Cutting a C₁₁H₁₁ anion with one square into fragments: lower bounds in the Hubbard model

The neutral parent is C₁₁H₁₁, with the SMILES [CH2]C=C1C(=C)C(=CC=C)C1=C. Its 11 carbons, numbered in that order, have one π orbital each, and the 11 bonds are 1–2–3–4–5, 6–7–8–9, 10–11, 3–10, 4–6 and 6–10. The Hamiltonian is H = −t Σ hᵢⱼ + U Σ nᵢ↑nᵢ↓, where hᵢⱼ = Σσ (c†ᵢσ cⱼσ + h.c.) hops along a bond. Here t = 1 and U = 4, so energies are in units of t.

We bound E₀, the lowest energy of this finite lattice model with 12 π electrons, using interacting pieces of at most six atoms.

Bounds are rounded outwards (lower ones down, upper ones up). Gaps and percentages come from the printed numbers.

From above, the best determinant found, with Sᶻ = 1, gives −1.835 and a Lanczos vector of spin 0 over 213,444 determinants gives E₀ ≤ −3.276, with a hopping energy of −10.6. For a lower bound, put xᵢ = nᵢ − 1 and qᵢ = xᵢ²/2. Since Σxᵢ = 1, the on-site terms equal 4Σqᵢ + 2, and any multiple μ(Σxᵢ − 1) can be subtracted. If H is cut into pieces, E₀ is at least the sum of their lowest eigenvalues, each taken over all electron numbers N and spins S (Anderson's bound).

Start with the bonds. Each term is shared equally among those of the 11 pieces that contain it. Here μ = 1.8, which leaves a constant of 3.8. Like pieces share a row.

piece | how many | N, S | energy ≥
−h₁₂ + 4q₁ + 2q₂ − 1.8x₁ − 0.9x₂ | 2 | 2, 0 | −1.042
−h₂₃ + 2q₂ + (4/3)q₃ − 0.9x₂ − 0.6x₃ | 2 | 2, 0 | −1.343
−h₃₄ + (4/3)(q₃ + q₄) − 0.6(x₃ + x₄) | 4 | 2, 0 | −1.442
−h₄₅ + (4/3)q₄ + 4q₅ − 0.6x₄ − 1.8x₅ | 2 | 2, 0 | −1.160
−h₇₈ + 2(q₇ + q₈) − 0.9(x₇ + x₈) | 1 | 2, 0 | −1.237

So E₀ ≥ 3.8 − 2×1.042 − 2×1.343 − 4×1.442 − 2×1.160 − 1.237 = −10.295. The pieces' ground states disagree: ⟨q₂⟩ is 0.111 in {1, 2} but 0.156 in {2, 3} (the symmetry-averaged trial state has 0.133). Moving a little of a term to the piece where it contributes the higher energy raises the sum.

The next table tunes the shares, then adds a free-electron piece that spans the whole graph (its minimum is −Σ|one-electron levels|), and then lets overlapping pieces trade terms Sᵢ·Sⱼ, xᵢxⱼ and longer hops that cancel in the sum. Each entry has its own tuned μ. A piece that lies inside a larger one is dropped. A linking piece is a bond that those rings miss, with its neighbours if that makes at most six.

pieces | how many | atoms in each | equal | tuned | free piece | trades | gap/hopping energy | seconds
bonds | 11 | 2 | −10.111 | −9.986 | −6.499 | −6.499 | 30% | 2.0
stars (an atom and its neighbours) | 7 | 3–4 | −5.055 | −4.391 | −4.391 | −4.342 | 10% | 3.0
connected triples | 15 | 3 | −6.340 | −5.687 | −5.065 | −4.938 | 16% | 3.5
squares with linking pieces | 6 | 4–5 | −5.049 | −4.149 | −4.149 | −4.054 | 7.3% | 4.7
connected sets of four | 22 | 4 | −6.175 | −4.238 | −4.238 | −4.149 | 8.2% | 9.7
bonds with all their neighbours | 7 | 4–6 | −5.140 | −3.860 | −3.860 | −3.758 | 4.5% | 23

For the bonds with all their neighbours, the three steps remove 69%, 0% and 5% of the equal shares' gap.

Here is a whole certificate on the bonds with all their neighbours, with the shares from the column “tuned” rounded. Here μ = 1.13, which leaves a constant of 3.13. One piece is left with no terms. Copies are images under the symmetry (4↔10, 5↔11). A piece's slack is its mean in the symmetry-averaged trial state less its bound.

piece | copies | N, S | energy ≥ | slack
−h₁₂ − 0.98h₂₃ − 0.16(h₃₄ + h₃,₁₀) + 4q₁ + 3.96q₂ + 2.26q₃ + 0.18(q₄ + q₁₀) − 1.13x₁ − 1.11x₂ − 0.63x₃ − 0.03(x₄ + x₁₀) | 1 | 5, 1/2 | −1.515 | 0.142
−0.01(h₂₃ + h₃,₁₀ + h₆,₁₀) − 0.03h₃₄ − 0.04h₄₅ − 0.02h₄₆ + 0.02(q₂ + q₆ + q₁₀) + 0.07q₃ + 0.12q₄ + 0.14q₅ − 0.01(x₂ + x₁₀) − 0.02x₃ − 0.03x₄ − 0.04x₅ | 2 | 6, 0 | −0.080 | 0.012
−0.61h₃₄ − 0.19h₃,₁₀ − 0.96h₄₅ − 0.71h₄₆ − 0.24h₆₇ − 0.26h₆,₁₀ + 0.8q₃ + 3.18q₄ + 3.86q₅ + 1.56q₆ + 0.46q₇ + 0.5q₁₀ − 0.23x₃ − 0.91x₄ − 1.09x₅ − 0.36x₆ − 0.16x₇ − 0.15x₁₀ | 2 | 7, 1/2 | −1.819 | 0.168
−0.52h₆₇ − (h₇₈ + h₈₉) + 0.84q₆ + 3.08q₇ + 4(q₈ + q₉) − 0.41x₆ − 0.81x₇ − 1.13(x₈ + x₉) | 1 | 4, 0 | −1.689 | 0.094

So E₀ ≥ 3.13 − 1.515 − 2×0.080 − 2×1.819 − 1.689 = −3.872. The slacks of all copies add up to 0.596, which is this certificate's gap, and 56% of that lies in the piece on {3, 4, 5, 6, 7, 10} and its image. The best entry in the table of all the cuts gives −3.758 ≤ E₀ ≤ −3.276.